Handy–Bessis bounds for the potential 2/r + r² (three dimensions, ℓ = 1)

A particle in three dimensions has H = p² + V(r), with V = 2/r + r² and ħ = 2m = 1. Its angular momentum is ℓ = 1. Bound the lowest level of this sector, E₀.

Bounds, including derived ones, are rounded outwards (lower ones down, upper ones up). Widths come from the printed numbers.

The reduced radial function u obeys −u″ + Uu = Eu, with U = 2r⁻² + 2r⁻¹ + r², and vanishes at the origin like r². The lowest state has no node, so μₜ = ∫rᵗ Gu dr, with G = r², are the moments of a positive measure. For a test function Gh, (H − E)Gh = GR with
  R = −h″ − 4r⁻¹h′ + (r² + 2r⁻¹ − E)h.
At E = E₀, ∫GRu dr = 0. Taking h = rᵗ gives
  μₜ₊₂ − Eμₜ + 2μₜ₋₁ − t(t + 3)μₜ₋₂ = 0
With μ₀ = 1, in terms of E, μ₁ and μ₋₁,
  μ₂ = E − 2μ₋₁
  μ₃ = −2 + Eμ₁ + 4μ₋₁
  μ₄ = 10 + E² − 2μ₁ − 2Eμ₋₁
  μ₅ = −4E + 18μ₁ + E²μ₁ + 4μ₋₁ + 4Eμ₋₁

Their Hankel matrix must be positive, also when weighted by r⁻¹. For instance,
  μ₂ − μ₁² = E − 2μ₋₁ − μ₁² ≥ 0
  μ₁μ₃ − μ₂² = −E² − 2μ₁ + 4Eμ₋₁ + Eμ₁² + 4μ₁μ₋₁ − 4μ₋₁² ≥ 0
Where that fails, some h has R > 0, which the integral above forbids at E₀. At E = 5.4,
  h = r² − 6r + 9.7
  h′ = 2r − 6
  h″ = 2
  R = r⁴ − 6r³ + 4.3r² + 34.4r − 74.38 + 43.4r⁻¹
R is positive for r > 0, with minimum 0.59 at r ≈ 1.40. As h > 0 too, the local energy E + R/h exceeds E, and E₀ > 5.4 (Barta).
At E = 8,
  h = r⁴ − 9.5r³ + 28r² − 17r − 24.4
  h′ = 4r³ − 28.5r² + 56r − 17
  h″ = 12r² − 57r + 56
  R = r⁶ − 9.5r⁵ + 20r⁴ + 61r³ − 295.4r² + 363r − 118.8 + 19.2r⁻¹
R is positive for r > 0, with minimum 0.22 at r ≈ 2.32. Here h changes sign at r ≈ 2.70. Kept only where h < 0, so that hR < 0, the test function is a trial state of energy below E, so E₀ < 8.
The table has the best bounds found as more moments are used, each with an exactly checked h. Diagonalization guides the search for E. The interval's width is relative to the first excitation energy in this sector, E₁ − E₀ ≈ 3.88.

moments up to | matrix size | E₀ | width | seconds
r² | 2 | ≥ 2.9 | — | 0.03
r⁴ | 3 | ≥ 5.7 | — | 0.03
r⁶ | 4 | [5.8, 7.8] | 0.52 | 0.05
r⁸ | 5 | [6.23, 6.56] | 0.085 | 0.05
r¹⁰ | 6 | [6.423, 6.52] | 0.025 | 0.05
r¹² | 7 | [6.426, 6.447] | 0.0054 | 0.06
r¹⁴ | 8 | [6.4367, 6.4399] | 8.2×10⁻⁴ | 0.08
r¹⁶ | 9 | [6.43852, 6.4392] | 1.8×10⁻⁴ | 0.09
r²⁰ | 11 | [6.438618, 6.438638] | 5.2×10⁻⁶ | 0.1
r²⁴ | 13 | [6.4386277, 6.43862838] | 1.8×10⁻⁷ | 0.2

With moments up to r⁸: without the matrix weighted by r⁻¹, only E₀ ≥ 2.6 is found. Any positive factor may multiply both the measure and the test function, which changes the recursion. With moments up to r⁸, and factors scaled to the diagonalized state's size:

factor | E₀ | width
exp(−0.6r) | [6.400, 6.64] | 0.062
exp(−1.6r) | [6.34, 6.457] | 0.030
exp(−4r) | [6.35, 6.53] | 0.046
exp(−0.2r²) | [6.4338, 6.475] | 0.011
exp(−0.4r²) | [6.4380, 6.43888] | 2.3×10⁻⁴
exp(−r²) | ≤ 6.56 | —

With the factor exp(−0.4r²),
  R = −h″ + (1.6r − 4r⁻¹)h′ + (0.36r² + 4 + 2r⁻¹ − E)h
  0.36μₜ₊₂ + [0.8(2t + 5) − E]μₜ + 2μₜ₋₁ − t(t + 3)μₜ₋₂ = 0
At E = 6.432,
  h = r⁴ − 3.8r³ − 15r² + 50r + 101.5
  h′ = 4r³ − 11.4r² − 30r + 50
  h″ = 12r² − 22.8r − 30
  R = 0.36r⁶ − 1.368r⁵ − 1.432r⁴ + 11.0016r³ − 10.58r² − 3.2r + 3.152 + 3r⁻¹
R is positive for r > 0, with minimum 0.12 at r ≈ 1.41. Also h > 0, so E₀ > 6.432.
At E = 6.52,
  h = r² − 2.6r − 4.5
  h′ = 2r − 2.6
  h″ = 2
  R = 0.36r⁴ − 0.936r³ − 0.94r² + 4.392r − 3.86 + 1.4r⁻¹
R is positive for r > 0, with minimum 0.095 at r ≈ 1.85. Here h changes sign at r ≈ 3.79, so E₀ < 6.52.

moments up to | E₀ with this factor | width | seconds
r² | ≥ 6.13 | — | 0.02
r⁴ | [6.15, 6.50] | 0.090 | 0.03
r⁶ | [6.4338, 6.456] | 0.0057 | 0.04
r⁸ | [6.4380, 6.43888] | 2.3×10⁻⁴ | 0.05
r¹⁰ | [6.438620, 6.438643] | 5.9×10⁻⁶ | 0.06
r¹² | [6.43862789, 6.43862850] | 1.6×10⁻⁷ | 0.06

Together, these bounds put E₀ in [6.43862789, 6.43862838].

Perturbation theory about the Coulomb potential −6.4/r, whose lowest state is r² exp(−1.6r), multiplies that state by 1 + h₁ + h₂ + …, with
  h₁ = (8064r − 1125r² − 400r³)/3840
  h₂ = (454800393r² − 136158000r³ − 30234600r⁴ + 8640000r⁵ + 1280000r⁶)/235929600
Its partial sums, of the terms as rounded, compare with the best bounds on E₀ as follows.

order | energy term | sum | (sum − nearer bound)/(E₁ − E₀)
0 and 1 | 22687/3200 ≈ 7.090 | 7.090 | 0.17
2 | ≈ −1.637 | 5.453 | −0.25
3 | ≈ 6.174 | 11.627 | 1.3
4 | ≈ −61.958 | −50.331 | −15

Let E* be the lowest level for ℓ = 2. With test functions r³ exp(−0.4r²) h,
  R = −h″ + (1.6r − 6r⁻¹)h′ + (0.36r² + 5.6 + 2r⁻¹ − E)h
  0.36μₜ₊₂ + [0.8(2t + 7) − E]μₜ + 2μₜ₋₁ − t(t + 5)μₜ₋₂ = 0
  μ₂ = (−140 + 25E − 50μ₋₁)/9
  μ₃ = (−50 − 180μ₁ + 25Eμ₁ + 150μ₋₁)/9
  μ₄ = (33950 − 9000E + 625E² − 450μ₁ + 11000μ₋₁ − 1250Eμ₋₁)/81
At E = 8.164,
  h = r⁴ − 2r³ − 30r² + 63r + 197
  h′ = 4r³ − 6r² − 60r + 63
  h″ = 12r² − 12r − 60
  R = 0.36r⁶ − 0.72r⁵ − 6.964r⁴ + 20.208r³ + 11.84r² − 72.732r + 40.892 + 16r⁻¹
R is positive for r > 0, with minimum 0.43 at r ≈ 1.64. Also h > 0, so E* > 8.164.
At E = 8.34,
  h = r² − 2.2r − 6
  h′ = 2r − 2.2
  h″ = 2
  R = 0.36r⁴ − 0.792r³ − 1.7r² + 4.508r − 1.96 + 1.2r⁻¹
R is positive for r > 0, with minimum 0.25 at r ≈ 2.11. Here h changes sign at r ≈ 3.79, so E* < 8.34.
Moments up to r¹² put E* in [8.17445549, 8.1744562], and E* − E₀ in [1.73582711, 1.73582831].